Diffusion coefficient of a generalized exclusion process with up to 3 particles a site

Each site of an infinite chain holds 0 to 3 particles. Strings of adjacent sites change at these rates:
10 ⇌ 01: 4 both ways
11 ⇌ 02: 6 forward, 3 back
12 ⇌ 03: 1/2 forward, 2 back
20 ⇌ 11: 3 forward, 6 back
21 ⇌ 12: 3 both ways
22 ⇌ 13: 1/8 forward, 1 back
30 ⇌ 21: 2 forward, 1/2 back
31 ⇌ 22: 1 forward, 1/8 back
32 ⇌ 23: 1 both ways
In equilibrium the sites are independent, and 0, 1, 2, 3 have probabilities 54/85, 18/85, 12/85, 1/85. Particles are conserved, so there is no gap: if nothing else is conserved, hydrodynamics predicts that a wave of small wave number k relaxes at the rate Dk². Bound the Green–Kubo coefficient D.

Bounds are rounded outwards (lower ones down, upper ones up). Percentages come from the printed bounds, and the one after “at least” is rounded down.

The density is 9/17, and the particle number's variance per site is χ = 174/289. By the Varadhan–Spohn formula, Dχ is the infimum of ΣPc(d + δG)². The sum is over the forward moves, of probability P, rate c and particle displacement d, and δG is the change in any weighted count G of local patterns. G = 0 gives Dχ ≤ (972/7225)(4) + (324/7225)(6) + (216/7225)(1/2) + (648/7225)(3) + (216/7225)(3) + (144/7225)(1/8) + (54/7225)(2) + (18/7225) + (12/7225) = 8688/7225, so D ≤ 1448/725.

Upper bounds. Let N count a pattern, with * for any site. Scaling one count optimally removes b²/A, where b = ΣPc·d·δG and A = ΣPc·δG². For G = N(12) − N(21), the flux Pc splits by (d, δG) as (1, −1): 0.18474, (1, 0): 0.74665, (1, 1): 0.22275, (1, 2): 0.048351. The distinct gains from a pattern of up to 2 sites that contains no 0, alone or less its mirror image:
G | b | A | D ≤
N(12) | 0.06735 | 0.2790 | 1.971
N(13) | 0.003869 | 0.02040 | 1.997
N(23) | 108/36125 | 0.008321 | 1.996
N(12) − N(21) | 0.1347 | 0.6009 | 1.948
N(13) − N(31) | 0.007738 | 0.03874 | 1.995
N(23) − N(32) | 216/36125 | 0.01904 | 1.995
Together, N(12) − N(21), N(13) − N(31) and N(23) − N(32) have A = [[0.6009,−0.008239,0.009877], [−0.008239,0.03874,−0.01051], [0.009877,−0.01051,0.01904]] and b = (0.1347, 0.007738, 216/36125). The weights −A⁻¹b = (−0.223, −0.354, −0.394) remove b·A⁻¹b, and give D ≤ 1.939.

Lower bounds. Take other reversible rates a, of either sign, on the same moves, such that forward minus backward rates in a window equal h(window less its last site) − h(window less its first). Then ΣPa·δG = 0 for every G, and Cauchy–Schwarz gives Dχ ≥ (ΣPad)²/Σ(Pa²/c).
With each rule padded to 2 sites, take a = 4 for 10→01, 8 for 11→02, 1 for 12→03, 4 for 20→11, 1 for 21→12, 4 for 30→21, and otherwise 0. Then h = 4[1] + 4[2] + 4[3], where brackets test a pattern. So Dχ ≥ (1944/1445)²/(1.6244), and D ≥ 1.850.

Optimizing over all patterns, or all such rates, within a window:
sites | independent choices of a | D ≥ | D ≤ | seconds
2 | 3 | 1.851 | 1.939 | <0.01
3 | 3 | 1.851 | 1.9344 | 0.06
4 | 24 | 1.9237 | 1.9337 | 1
5 | 78 | 1.9253 | – | 2

So 1.9253 ≤ D ≤ 1.9337, a width of 0.43% of the upper bound. The uncorrelated estimate G = 0 is too high by at least 3.2%. With the same rates at other densities (a on 4 sites, G on 3):
density | bound from G = 0 | D ≥ | D ≤
1677/40933 | 3.414 | 3.408 | 3.410
237/1657 | 2.756 | 2.731 | 2.735
13/9 | 1.406 | 1.294 | 1.312
159/71 | 1.007 | 0.8970 | 0.9162